Power iteration with two-sided bounds for atoms coupled to cavities on a wheel with five spokes

The bonds ⟨ij⟩ are 1–2, 1–5, 1–6, 2–3, 2–6, 3–4, 3–6, 4–5, 4–6, 5–6. N bosonic excitations hop by −Σ t(bᵢ†bⱼ + bⱼ†bᵢ). On sites 1, 2, 3, 4 and 5 a two-level atom holds at most one, at energy δ, and elsewhere a cavity holds any number, at energy 0. Enclose the lowest eigenvalue E₀ for
  (a) N = 4; t = 2; δ = 1
  (b) N = 4; t = 1; δ = −1
  (c) N = 4; t = 1 on 1–2, 1–5, 2–3, 3–4, 4–5 and 2 elsewhere; δ = −1

Bounds are rounded outwards (lower ones down, upper ones up). Percentages come from the rounded numbers as printed.

(a) Use the symmetric wavefunction ψ of the N positions, labelled by the sites' occupations. A hop from a site with n bosons then carries a factor n. No off-diagonal element is positive, so by Perron–Frobenius some ground state is nonnegative and has every symmetry. Up to the site permutations (1 2 3 4 5) and (1 2)(3 5), the amplitudes (with their weights) are ψ₁ on 111100 (120), ψ₂ on 111001 (120), ψ₃ on 110101 (120), ψ₄ on 110002 (60), ψ₅ on 101002 (60), ψ₆ on 100003 (20), ψ₇ on 000004 (1). The weight w counts the configurations that share an amplitude, times N!/Π nᵢ!. H is symmetric for the squared norm Σ wψ², and ⟨H⟩ = Σ wψ(Hψ)/Σ wψ². On the amplitudes, H acts as
  (Hψ)₁ = −4ψ₂ − 4ψ₃
  (Hψ)₂ = −4ψ₁ + 3ψ₂ − 4ψ₃ − 4ψ₄ − 2ψ₅
  (Hψ)₃ = −4ψ₁ − 4ψ₂ − ψ₃ − 2ψ₄ − 4ψ₅
  (Hψ)₄ = −8ψ₂ − 4ψ₃ + 2ψ₄ − 4ψ₅ − 4ψ₆
  (Hψ)₅ = −4ψ₂ − 8ψ₃ − 4ψ₄ − 2ψ₅ − 4ψ₆
  (Hψ)₆ = −12ψ₄ − 12ψ₅ − 3ψ₆ − 2ψ₇
  (Hψ)₇ = −40ψ₆

For any positive ψ, E₀ lies between the least and the greatest ratio Hψ/ψ (Collatz–Wielandt), taken entry by entry. A well-chosen constant minus H amplifies the ground state, at least for the first few steps. Apply −3 − H repeatedly, removing common factors. Each row gives valid bounds, rounded outwards, with the first entry that sets each, and the best are kept:
ψ | Hψ | least ratio | greatest ratio
(1, 1, 1, 1, 1, 1, 1) | (−8, −11, −15, −18, −22, −29, −40) | −40.0000 (ψ₇) | −8.0000 (ψ₁)
(5, 8, 12, 15, 19, 26, 37) | (−80, −142, −170, −262, −330, −560, −1040) | −28.1082 (ψ₇) | −14.1666 (ψ₃)
(65, 118, 134, 217, 273, 482, 929) | (−1008, −1856, −2392, −4066, −4886, −9184, −19280) | −20.7535 (ψ₇) | −15.5076 (ψ₁)
The last ψ has ⟨H⟩ = −312023600/17139201 ≤ −18.2052.

Hence −20.7535 ≤ E₀ ≤ −18.2052, a gap of 14% of the trial energy's depth below the best unsymmetrized configuration (at 0). Numerically (uncertified) E₀ ≈ −18.3315, so the lower bound has 95% of the slack.

(b) Now
  (Hψ)₁ = −6ψ₁ − 2ψ₂ − 2ψ₃
  (Hψ)₂ = −2ψ₁ − 3ψ₂ − 2ψ₃ − 2ψ₄ − ψ₅
  (Hψ)₃ = −2ψ₁ − 2ψ₂ − 5ψ₃ − ψ₄ − 2ψ₅
  (Hψ)₄ = −4ψ₂ − 2ψ₃ − 2ψ₄ − 2ψ₅ − 2ψ₆
  (Hψ)₅ = −2ψ₂ − 4ψ₃ − 2ψ₄ − 4ψ₅ − 2ψ₆
  (Hψ)₆ = −6ψ₄ − 6ψ₅ − 3ψ₆ − ψ₇
  (Hψ)₇ = −20ψ₆

Apply −4 − H repeatedly:
ψ | Hψ | least ratio | greatest ratio
(1, 1, 1, 1, 1, 1, 1) | (−10, −10, −12, −12, −14, −16, −20) | −20.0000 (ψ₇) | −10.0000 (ψ₁)
(3, 3, 4, 4, 5, 6, 8) | (−32, −36, −46, −50, −62, −80, −120) | −15.0000 (ψ₇) | −10.6666 (ψ₁)
(10, 12, 15, 17, 21, 28, 44) | (−114, −141, −178, −210, −258, −356, −560) | −12.7273 (ψ₇) | −11.4000 (ψ₁)
(74, 93, 118, 142, 174, 244, 384) | (−866, −1121, −1414, −1728, −2126, −3012, −4880) | −12.7084 (ψ₇) | −11.7027 (ψ₁)
The last ψ has ⟨H⟩ = −93713160/7730456 ≤ −12.1225.

Hence −12.7084 ≤ E₀ ≤ −12.1225, a gap of 7.2% of the trial energy's depth below the best unsymmetrized configuration (at −4). Numerically E₀ ≈ −12.1310, so the lower bound has 99% of the slack.

(c) Now
  (Hψ)₁ = −6ψ₁ − 4ψ₂ − 4ψ₃
  (Hψ)₂ = −4ψ₁ − 3ψ₂ − 2ψ₃ − 4ψ₄ − 2ψ₅
  (Hψ)₃ = −4ψ₁ − 2ψ₂ − 5ψ₃ − 2ψ₄ − 4ψ₅
  (Hψ)₄ = −8ψ₂ − 4ψ₃ − 2ψ₄ − 2ψ₅ − 4ψ₆
  (Hψ)₅ = −4ψ₂ − 8ψ₃ − 2ψ₄ − 4ψ₅ − 4ψ₆
  (Hψ)₆ = −12ψ₄ − 12ψ₅ − 3ψ₆ − 2ψ₇
  (Hψ)₇ = −40ψ₆

Apply −6 − H repeatedly:
ψ | Hψ | least ratio | greatest ratio
(1, 1, 1, 1, 1, 1, 1) | (−14, −15, −17, −20, −22, −29, −40) | −40.0000 (ψ₇) | −14.0000 (ψ₁)
(8, 9, 11, 14, 16, 23, 34) | (−128, −169, −197, −268, −308, −497, −920) | −27.0589 (ψ₇) | −16.0000 (ψ₁)
(80, 115, 131, 184, 212, 359, 716) | (−1464, −2087, −2421, −3672, −4160, −7261, −14360) | −20.2257 (ψ₆) | −18.1478 (ψ₂)
The last ψ has ⟨H⟩ = −236782940/12232596 ≤ −19.3567.

Hence −20.2257 ≤ E₀ ≤ −19.3567, a gap of 5.7% of the trial energy's depth below the best unsymmetrized configuration (at −4). Numerically E₀ ≈ −19.4255, so the lower bound has 92% of the slack.